Positive operators on three qubits: is AB + BA ≥ 0?

X, Y, Z are Pauli matrices, and a string is a product of them. Show that A and B are nonnegative, and decide whether AB + BA ≥ 0, as it would be for numbers.
  (a) A = 5 + 2Z₁ + 2X₃ − X₂Z₃; B = 7 − 2X₂ − 4X₁X₂ + X₂X₃
  (b) A = 9 − 4Z₁ − 3X₃ − 4X₂Z₃; B = 9 − 4X₂ + X₁X₂ − 4X₂X₃
  (c) A = 4 − Z₁ + X₃ − 2X₂Z₃; B = 5 + X₂ − X₁X₂ + 3X₂X₃
  (d) A = 8 + 3Z₁ − 4X₃ + 2X₂Z₃; B = 8 + 4X₂ − 3X₁X₂ − X₂X₃

Bounds are rounded outwards (lower ones down, upper ones up).

(a) A sum Σ aP of mutually anticommuting strings squares to Σ a², so it is at least −√(Σ a²). Splitting the terms into such groups,
  2X₃ − X₂Z₃ ≥ −√(4 + 1) = −√5
  2Z₁ ≥ −2
and A ≥ 3 − √5 ≥ 0.76. Likewise
  −2X₂ − 4X₁X₂ + X₂X₃ ≥ −7 (term by term)
and B ≥ 0. If A and B commuted, that would settle it. But AB − BA = −16iY₁X₂ − 2iY₃.

Anticommuting pairs drop out of the symmetric product: AB + BA = 70 − 8Z₁X₂ + 4Z₁X₂X₃ + 28Z₁ + 2X₂X₃ − 16X₁X₂X₃ − 16X₂ + 28X₃ + 4Z₃ + 8X₁Z₃ − 14X₂Z₃ − 40X₁X₂. The question is whether M = AB + BA = 70 + 2H is nonnegative, where H = −4Z₁X₂ + 2Z₁X₂X₃ + 14Z₁ + X₂X₃ − 8X₁X₂X₃ − 8X₂ + 14X₃ + 2Z₃ + 4X₁Z₃ − 7X₂Z₃ − 20X₁X₂.

Take these blocks side by side (unnormalized, with Z = 1 on ↑):
  |↑⟩ + 2|↓⟩ on site 1, with ⟨X₁⟩ = 4/5, ⟨Z₁⟩ = −3/5
  |↑⟩ + |↓⟩ on site 2, with ⟨X₂⟩ = 1
  4|↑⟩ − 3|↓⟩ on site 3, with ⟨X₃⟩ = −24/25, ⟨Z₃⟩ = 7/25
A term's mean is the product of its parts' means in the blocks. This gives ⟨H⟩ = −4·(−3/5) + 2·(−3/5)·(−24/25) + 14·(−3/5) − 24/25 − 8·(4/5)·(−24/25) − 8 + 14·(−24/25) + 2·(7/25) + 4·(4/5)·(7/25) − 7·(7/25) − 20·(4/5) = −37.608. Then ⟨M⟩ = 70 + 2·(−37.608) = −5.216, so the inequality is false. M's least eigenvalue (uncertified) is about −5.307.

(b) Grouping the terms,
  −3X₃ − 4X₂Z₃ ≥ −√(9 + 16) = −5
  −4Z₁ ≥ −4
and A ≥ 0. Likewise
  −4X₂ + X₁X₂ − 4X₂X₃ ≥ −9 (term by term)
and B ≥ 0. But AB − BA = −8iY₁X₂ + 32iY₃.

Now AB + BA = 162 + 32Z₁X₂ + 32Z₁X₂X₃ − 72Z₁ − 48X₂X₃ − 6X₁X₂X₃ − 48X₂ − 54X₃ + 32Z₃ − 8X₁Z₃ − 72X₂Z₃ + 18X₁X₂. The question is whether M = AB + BA = 162 + 2H is nonnegative, where H = 16Z₁X₂ + 16Z₁X₂X₃ − 36Z₁ − 24X₂X₃ − 3X₁X₂X₃ − 24X₂ − 27X₃ + 16Z₃ − 4X₁Z₃ − 36X₂Z₃ + 9X₁X₂.

Take these blocks side by side:
  3|↑⟩ − |↓⟩ on site 1, with ⟨X₁⟩ = −3/5, ⟨Z₁⟩ = 4/5
  |↑⟩ + |↓⟩ on site 2, with ⟨X₂⟩ = 1
  3|↑⟩ + 2|↓⟩ on site 3, with ⟨X₃⟩ = 12/13, ⟨Z₃⟩ = 5/13
This gives ⟨H⟩ = 16·(4/5) + 16·(4/5)·(12/13) − 36·(4/5) − 24·(12/13) − 3·(−3/5)·(12/13) − 24 − 27·(12/13) + 16·(5/13) − 4·(−3/5)·(5/13) − 36·(5/13) + 9·(−3/5) = −1115/13 ≤ −85.7692. Then ⟨M⟩ = 162 + 2·(−1115/13) = −124/13 ≤ −9.5384, so the inequality is false. M's least eigenvalue is about −10.193.

(c) Grouping the terms,
  X₃ − 2X₂Z₃ ≥ −√(1 + 4) = −√5
  −Z₁ ≥ −1
and A ≥ 3 − √5 ≥ 0.76. Likewise
  X₂ − X₁X₂ + 3X₂X₃ ≥ −5 (term by term)
and B ≥ 0. But AB − BA = 2iY₁X₂ − 12iY₃.

Now AB + BA = 40 − 2Z₁X₂ − 6Z₁X₂X₃ − 10Z₁ + 26X₂X₃ − 2X₁X₂X₃ + 14X₂ + 10X₃ − 4Z₃ + 4X₁Z₃ − 20X₂Z₃ − 8X₁X₂. The question is whether M = AB + BA = 40 + 2H is nonnegative, where H = −Z₁X₂ − 3Z₁X₂X₃ − 5Z₁ + 13X₂X₃ − X₁X₂X₃ + 7X₂ + 5X₃ − 2Z₃ + 2X₁Z₃ − 10X₂Z₃ − 4X₁X₂.

Take the state:
  2|↑↑↑⟩ + 5|↑↑↓⟩ − 2|↑↓↑⟩ − 5|↑↓↓⟩ − 2|↓↑↑⟩ − 3|↓↑↓⟩ + 2|↓↓↑⟩ + 3|↓↓↓⟩ on sites 1, 2 and 3, with ⟨Z₁⟩ = 8/21, ⟨X₂⟩ = −1, ⟨X₃⟩ = ⟨X₁X₂X₃⟩ = 16/21, ⟨Z₃⟩ = −13/21, ⟨X₁X₂⟩ = 19/21, ⟨X₁Z₃⟩ = 11/21, ⟨Z₁X₂⟩ = −8/21, ⟨X₂X₃⟩ = −16/21, ⟨X₂Z₃⟩ = 13/21, ⟨Z₁X₂X₃⟩ = −4/21
This gives ⟨H⟩ = 8/21 − 3·(−4/21) − 5·(8/21) + 13·(−16/21) − 16/21 + 7·(−1) + 5·(16/21) − 2·(−13/21) + 2·(11/21) − 10·(13/21) − 4·(19/21) = −67/3 ≤ −22.3333. Then ⟨M⟩ = 40 + 2·(−67/3) = −14/3 ≤ −4.6666, so the inequality is false. M's least eigenvalue is about −4.735.

(d) Grouping the terms,
  −4X₃ + 2X₂Z₃ ≥ −√(16 + 4) = −2√5
  3Z₁ ≥ −3
and A ≥ 5 − 2√5 ≥ 0.52. Likewise
  4X₂ − 3X₁X₂ − X₂X₃ ≥ −8 (term by term)
and B ≥ 0. But AB − BA = −18iY₁X₂ − 4iY₃.

Now AB + BA = 128 + 24Z₁X₂ − 6Z₁X₂X₃ + 48Z₁ − 48X₂X₃ + 24X₁X₂X₃ + 72X₂ − 64X₃ + 16Z₃ − 12X₁Z₃ + 32X₂Z₃ − 48X₁X₂. The question is whether M = AB + BA = 128 + 2H is nonnegative, where H = 12Z₁X₂ − 3Z₁X₂X₃ + 24Z₁ − 24X₂X₃ + 12X₁X₂X₃ + 36X₂ − 32X₃ + 8Z₃ − 6X₁Z₃ + 16X₂Z₃ − 24X₁X₂.

Take the state:
  2|↑↑↑⟩ − |↑↑↓⟩ − 2|↑↓↑⟩ + |↑↓↓⟩ − 4|↓↑↑⟩ + 4|↓↓↑⟩ on sites 1, 2 and 3, with ⟨Z₁⟩ = −11/21, ⟨X₂⟩ = −1, ⟨X₃⟩ = −4/21, ⟨Z₃⟩ = 19/21, ⟨X₁X₂⟩ = 16/21, ⟨X₁Z₃⟩ = −16/21, ⟨Z₁X₂⟩ = 11/21, ⟨X₂X₃⟩ = ⟨Z₁X₂X₃⟩ = 4/21, ⟨X₂Z₃⟩ = −19/21, ⟨X₁X₂X₃⟩ = −8/21
This gives ⟨H⟩ = 12·(11/21) − 3·(4/21) + 24·(−11/21) − 24·(4/21) + 12·(−8/21) + 36·(−1) − 32·(−4/21) + 8·(19/21) − 6·(−16/21) + 16·(−19/21) − 24·(16/21) = −468/7 ≤ −66.8571. Then ⟨M⟩ = 128 + 2·(−468/7) = −40/7 ≤ −5.7142, so the inequality is false. M's least eigenvalue is about −6.088.